Order of two Bloch levels at Γ in a square lattice with plane group p4mm

A particle in the infinite continuum has H = −∇² + V, with

V = −2 C₁ + C₂
C₁ = cos 2x cos y + cos x cos 2y
C₂ = cos 3x + cos 3y

Lengths are in units of a/2π and energies of (2πħ/a)²/2m, for a square of side a. Reciprocal vectors G = (h, j) have integer entries, and |G|² = h² + j².

At Bloch vector k = (0, 0), sector A is even under (x, y) → (−x, y), and odd under (−y, −x). Sector B is even under (x, −y), and odd under (−x, y). Bound their lowest levels, E_A and E_B, and Δ = E_B − E_A.

Bounds are rounded outwards (lower ones down, upper ones up). Percentages, and bounds on Δ for this V, come from the printed numbers.

Term by term V ≥ −(2×2 + 1×2) = −6, and subdividing the cell proves V ≥ v = −4.11.

Sector A has symmetrized waves of kinetic energy 1, 4, 5, …, of which eight are needed.

function | kinetic energy t | mean square
f₁ = cos x − cos y | 1 | 1
f₂ = cos 2x − cos 2y | 4 | 1
f₃ = cos 2x cos y − cos x cos 2y | 5 | 1/2
f₄ = cos 3x cos y − cos x cos 3y | 10 | 1/2
f₅ = cos 3x cos 2y − cos 2x cos 3y | 13 | 1/2
f₆ = cos 4x − cos 4y | 16 | 1
f₇ = cos 4x cos y − cos x cos 4y | 17 | 1/2
f₈ = cos 5x − cos 5y | 25 | 1

C₁f₁ = −(1/2) f₂ + (1/2) f₄
C₂f₁ = (1/2) f₂ − f₄ + (1/2) f₆
Vf₁ = 1.5 f₂ − 2 f₄ + 0.5 f₆
C₁f₂ = −(1/2) f₁ − (1/2) f₃ + (1/2) f₅ + (1/2) f₇
C₂f₂ = (1/2) f₁ − f₅ + (1/2) f₈
Vf₂ = 1.5 f₁ + f₃ − 2 f₅ − f₇ + 0.5 f₈

So f₁ has energy θ = 1, and squared couplings (after normalization) w₂ = 1.5² = 2.25, w₄ = 2²/2 = 2 and w₆ = 0.5² = 0.25. Orthogonal to f₁ and f₂, H ≥ t + v ≥ 5 − 4.11 = 0.89. So E = −0.06 is a lower bound if the Schur complement of H − E on f₁ and f₂ is nonnegative. Each other function lowers that by at most the product of its couplings over t + v − E, which leaves [[a, b], [b, c]], with
a = 1.06 − 2/5.95 − 0.25/11.95 ≥ 0.702
c = 4.06 − 0.5/0.95 − 2/8.95 − 0.5/12.95 − 0.25/20.95 ≥ 3.259
b = 1.5
As a > 0 and ac ≥ b², E_A ≥ −0.06. From above, f₁ + u f₂ has energy (1 + 3 u + 4 u²)/(1 + u²), and u = −0.41 gives E_A ≤ 0.38.

Sector B starts at t = 1, 2, 4, …, of which 14 are needed.

function | t | mean square
g₁ = sin x | 1 | 1/2
g₂ = sin x cos y | 2 | 1/4
g₃ = sin 2x | 4 | 1/2
g₄ = sin 2x cos y | 5 | 1/4
g₅ = sin x cos 2y | 5 | 1/4
g₆ = sin 2x cos 2y | 8 | 1/4
g₇ = sin 3x | 9 | 1/2
g₈ = sin 3x cos y | 10 | 1/4
g₉ = sin x cos 3y | 10 | 1/4
g₁₀ = sin 3x cos 2y | 13 | 1/4
g₁₁ = sin 2x cos 3y | 13 | 1/4
g₁₂ = sin 4x | 16 | 1/2
g₁₃ = sin 4x cos y | 17 | 1/4
g₁₄ = sin x cos 4y | 17 | 1/4

C₁g₁ = −(1/2) g₂ + (1/2) g₆ + (1/2) g₈
C₂g₁ = −(1/2) g₃ + g₉ + (1/2) g₁₂
Vg₁ = g₂ − 0.5 g₃ − g₆ − g₈ + g₉ + 0.5 g₁₂
C₁g₂ = −(1/4) g₁ + (1/4) g₄ − (1/4) g₅ + (1/4) g₇ + (1/4) g₁₀ + (1/4) g₁₁
C₂g₂ = −(1/2) g₄ + (1/2) g₅ + (1/2) g₁₃ + (1/2) g₁₄
Vg₂ = 0.5 g₁ − g₄ + g₅ − 0.5 g₇ − 0.5 g₁₀ − 0.5 g₁₁ + 0.5 g₁₃ + 0.5 g₁₄

Here θ = 1, and w₂ = 1²/2 = 0.5, w₃ = 0.5² = 0.25, w₆ = 1²/2 = 0.5, w₈ = 1²/2 = 0.5, w₉ = 1²/2 = 0.5 and w₁₂ = 0.5² = 0.25. Keeping g₁ and g₂, with E = −0.51 below 4 − 4.11:
a = 1.51 − 0.25/0.4 − 0.5/4.4 − 1/6.4 − 0.25/12.4 ≥ 0.594
c = 1.255 − 1/1.4 − 0.25/5.4 − 0.25/9.4 − 0.25/13.4 ≥ 0.449
b = 0.5
As a > 0 and ac ≥ b², E_B ≥ −0.51. From above, g₁ + u g₂ has energy (1 + u + u²)/(1 + 0.5 u²), and u = −0.73 gives E_B ≤ 0.64.

So far −0.89 ≤ Δ ≤ 0.7, which leaves the order open. Now let P project on a sector's n functions of least kinetic energy, listed above or not. Ritz's upper bound ignores the rest. Schur's lower bound keeps the couplings to them, but lowers V to −4.11 among them. Aronszajn's lowers W = V + 4.11 ≥ 0 to WP(PWP)⁻¹PW, and also bounds the second level, which Temple's inequality needs.

sector | n | Ritz (upper) | Schur | Aronszajn | Temple | (upper − best lower)/splitting | time
A | 1 | 1.00 | −1.26 | −0.85 | no bound | 1951% | 3 ms
A | 3 | 0.37 | 0.01 | 0.05 | −0.32 | 337% | 3 ms
A | 7 | 0.1413 | 0.1318 | 0.1321 | 0.0956 | 9.7% | 3 ms
A | 16 | 0.133478 | 0.133431 | 0.133432 | 0.133013 | 0.049% | 3 ms
A | 36 | 0.13343567 | 0.13343566 | 0.13343565 | 0.13343563 | 1.1×10⁻⁵% | 5 ms
B | 1 | 1.00 | −2.28 | −2.15 | no bound | 3322% | 3 ms
B | 3 | 0.58 | −0.41 | −0.13 | −9.01 | 749% | 3 ms
B | 7 | 0.37 | 0.15 | 0.17 | −0.78 | 211% | 3 ms
B | 17 | 0.2303 | 0.2279 | 0.2280 | 0.1959 | 2.4% | 4 ms
B | 40 | 0.2282736 | 0.2282701 | 0.2282701 | 0.2281629 | 0.0037% | 6 ms
B | 89 | 0.22827034 | 0.22827033 | 0.22827033 | 0.22827033 | 1.1×10⁻⁵% | 13 ms

Hence 0.09483466 ≤ Δ ≤ 0.09483468, and A is lower. Among all the levels at this k (uncertified), E_A is band 2 and E_B is shared by bands 4 and 5.

First-order perturbation theory gives Δ = 0, missing the splitting. Second order gives 1 − 2.25/3 − 2/9 − 0.25/15 ≈ 0.0111 for A, which is provably too low, by about 129% of |Δ|. For B it gives 1 − 0.5/1 − 0.25/3 − 0.5/7 − 1/9 − 0.25/15 ≈ 0.2175, which is provably too low, by about 11% of |Δ|.

With λV in place of V, the two unrounded second-order sums predict Δ ≈ 0.2063 λ².

λ | predicted | certified Δ
−1 | 0.206 | [0.0948, 0.0949]
0.25 | 0.0129 | [0.0121, 0.0122]
0.5 | 0.0516 | [0.0410, 0.0411]
1 | 0.206 | [0.0948, 0.0949]
2 | 0.825 | [0.107, 0.108]
4 | 3.30 | [0.0525, 0.0526]